Heat-bath dynamics of the paths of a 4-state Markov chain

A doubly infinite sequence of the letters a, b, c, d is a stationary Markov chain, whose transition matrix is [[2,1,1,0], [1,0,1,2], [0,2,1,1], [0,3,1,0]]/4. At rate 1 each site is redrawn given all the others. Bound the generator's gap Δ in equilibrium.

All bounds are rounded outwards (lower ones down, upper ones up). The percentage width comes from the printed bounds.

Minus the generator is H = Σhᵢ, with projectors hᵢ = 1 − (conditional average over site i). In each context, with a dot for that site, the odds of a:b:c:d are
4:1:0:0 in a·a
1:0:1:0 in a·b
2:1:1:0 in a·c
0:2:1:0 in a·d
1:0:2:6 in b·b
1:0:1:2 in b·c
0:0:2:3 in c·b
0:2:1:1 in c·c
0:4:1:0 in c·d
0:3:1:0 in d·c
0:6:1:0 in d·d
Elsewhere its value is forced.
The moves connect all fillings of 4 or more sites, so only constants are invariant.

Path coupling gives Δ ≥ κ if a one-site difference between two copies always heals faster, by κ, than it spreads. The same update rule extends to forbidden configurations, so the copies may pass through those. The difference heals at rate 1, and spreads at the total variation by which it shifts a neighbour's law. When the site beyond is a, b, c, d, that is:
difference | left | right | worst total
a/b | 1/2, 8/9, 1, 1 | 1/5, 2/3, 1/2, 2/3 | 5/3
a/c | 3/10, 3/4, 1/2, 1/4 | 4/5, 3/5, 1/2, 2/15 | 31/20
a/d | 4/5, 1, 1/5, 1/7 | 4/5, 1/2, 1/2, 4/21 | 9/5
b/c | 1/4, 1/6, 1/2, 3/4 | 1, 8/45, 1/2, 4/5 | 7/4
b/d | 2/3, 7/9, 4/5, 6/7 | 1, 7/9, 3/4, 6/7 | 13/7
c/d | 1/2, 3/4, 3/10, 3/28 | 0, 3/5, 1/4, 2/35 | 27/20
So κ = 1 − 13/7 = −6/7, which fails.

H² is H plus anticommutators, and only nearby ones can be negative. They obey {hᵢ,hⱼ} ≥ −c(hᵢ + hⱼ), with c the largest canonical correlation below 1 between the two sites, given the rest. The leading cases, one for each nonzero value:
context | joint weights | c²
a··a | [[4,1,0,0], [1,0,0,0], [0,1,0,0], [0,0,0,0]] | 11/25
a··b | [[4,0,4,0], [1,0,2,6], [0,0,2,3], [0,0,0,0]] | (45x − 1)(20x − 9) = 0, x = 9/20
a··c | [[4,2,2,0], [1,0,1,2], [0,2,1,1], [0,0,0,0]] | 480x² − 236x + 27 = 0, x = (59 + √241)/240
b··a | [[4,1,0,0], [0,0,0,0], [0,2,0,0], [0,6,0,0]] | 32/45
b··b | [[2,0,2,0], [0,0,0,0], [0,0,2,3], [0,0,4,0]] | 40x² − 33x + 6 = 0, x = (33 + √129)/80
b··c | [[2,1,1,0], [0,0,0,0], [0,2,1,1], [0,6,2,0]] | 36x² − 23x + 3 = 0, x = (23 + √97)/72
c··c | [[0,0,0,0], [2,0,2,4], [0,2,1,1], [0,3,1,0]] | 400x² − 240x + 3 = 0, x = (6 + √33)/20
c··d | [[0,0,0,0], [0,0,2,0], [0,4,1,0], [0,6,1,0]] | 21/50
d··c | [[0,0,0,0], [3,0,3,6], [0,2,1,1], [0,0,0,0]] | 13/28
d··d | [[0,0,0,0], [0,0,3,0], [0,4,1,0], [0,0,0,0]] | 12²/(3·5·4·4) = 3/5
So c ≤ 0.844: H² ≥ (1 − 2c)H has coefficient −0.688 and fails.

The transfer matrix on a, b, c, d is [[2,1,1,0], [1,0,1,2], [0,2,1,1], [0,3,1,0]]/4. From x(x − 1)(4x² + x − 1) = 0 its top eigenvalue is 1, with left vector (11, 22, 16, 15) and right (1, 1, 1, 1). So P(aa) = 11/128, P(ab) = 11/256, P(ac) = 11/256, P(ba) = 11/128, P(bc) = 11/128, P(bd) = 11/64, P(cb) = 1/8, P(cc) = 1/16, P(cd) = 1/16, P(db) = 45/256, P(dc) = 15/256.

Upper bounds. A test function Σₓe^(ikx)uₓ gives Δ ≤ f/S, its Dirichlet form over its variance, per site. Below, [w] is 1 where the string w occurs and 0 elsewhere. For u = [b] − [d] at k = π, f sums probability × rate × |change|² over one direction of each move that contributes: (d→c)c 15/256 × 1/4 × 1; a(b→a)a 11/1024 × 4/5 × 1; a(b→a)c 11/1024 × 1/2 × 1; a(c→b)c 11/1024 × 1/4 × 1; a(c→b)d 11/1024 × 2/3 × 1; b(d→a)b 33/256 × 1/9 × 1; b(d→a)c 11/256 × 1/4 × 1; b(d→c)b 33/256 × 2/9 × 1; c(c→b)c 1/64 × 1/2 × 1; c(c→b)d 1/64 × 4/5 × 1; c(d→b)c 1/64 × 1/2 × 4; c(d→c)b 3/64 × 2/5 × 1; d(c→b)c 15/1024 × 3/4 × 1; d(c→b)d 15/1024 × 6/7 × 1. S is the Fourier sum of the covariances at all distances, and both come from unrounded values. The best few distinct bounds from each length of string, with k the best multiple of π/2 or π/3 for each u:
u | mean | covariance at distance 0, 1, … | k | S | f | Δ ≤
[b] | 11/32 | 231/1024, −121/1024, 77/1024 | π | 451/512 | 0.07548 | 0.0857
[d] | 15/64 | 735/4096, −225/4096, 195/4096 | π | 1095/2048 | 243/2560 | 0.178
[a] − [b] | −11/64 | 1991/4096, −297/4096, 539/4096 | π | 2519/2048 | 0.169 | 0.138
[b] − [d] | 7/64 | 2319/4096, −1473/4096, 955/4096 | π | 5279/2048 | 0.186 | 0.0722
[bd] | 11/64 | 583/4096, −121/4096, 143/4096 | π | 781/2048 | 0.0967 | 0.254
[db] | 45/256 | 0.145, −0.0309, 0.0350 | π | 0.4024 | 0.08526 | 0.212
Optimizing u on 2, 3, 4, 5 sites (7, 20, 55, 153 parameters, 0.07 s) gives Δ ≤ 0.0530, 0.0427, 0.0409, 0.0404 at k = π.

Lower bounds. Let εₘ be the least nonzero level of m consecutive terms with the worst fixed boundary. Terms more than 1 apart commute, so their products are ≥ 0, and ‖h‖ ≤ 1. Squaring the block and adding its translates, as Knabe did, then gives Δ ≥ (mεₘ − 1)/(m − 1), which no length below makes positive. A semidefinite program also finds a γ for which H² − γH splits into positive m-term pieces and positive distant products, so Δ ≥ γ.
m | largest matrix | εₘ ≥ | that boundary | unknowns in the program | γ | seconds
2 | 9 | 0.1567 | b…a | 19 | fails (≈ −0.51) | 0.03
3 | 25 | 0.0440 | b…a | 214 | fails (≈ −0.053) | 0.08
4 | 70 | 0.0138 | c…a | 1857 | 0.0173 | 2
5 | 194 | 0.0194 | c…a | – | not run | 0.1

So 0.0173 ≤ Δ ≤ 0.0404, a width of 57% of the upper bound.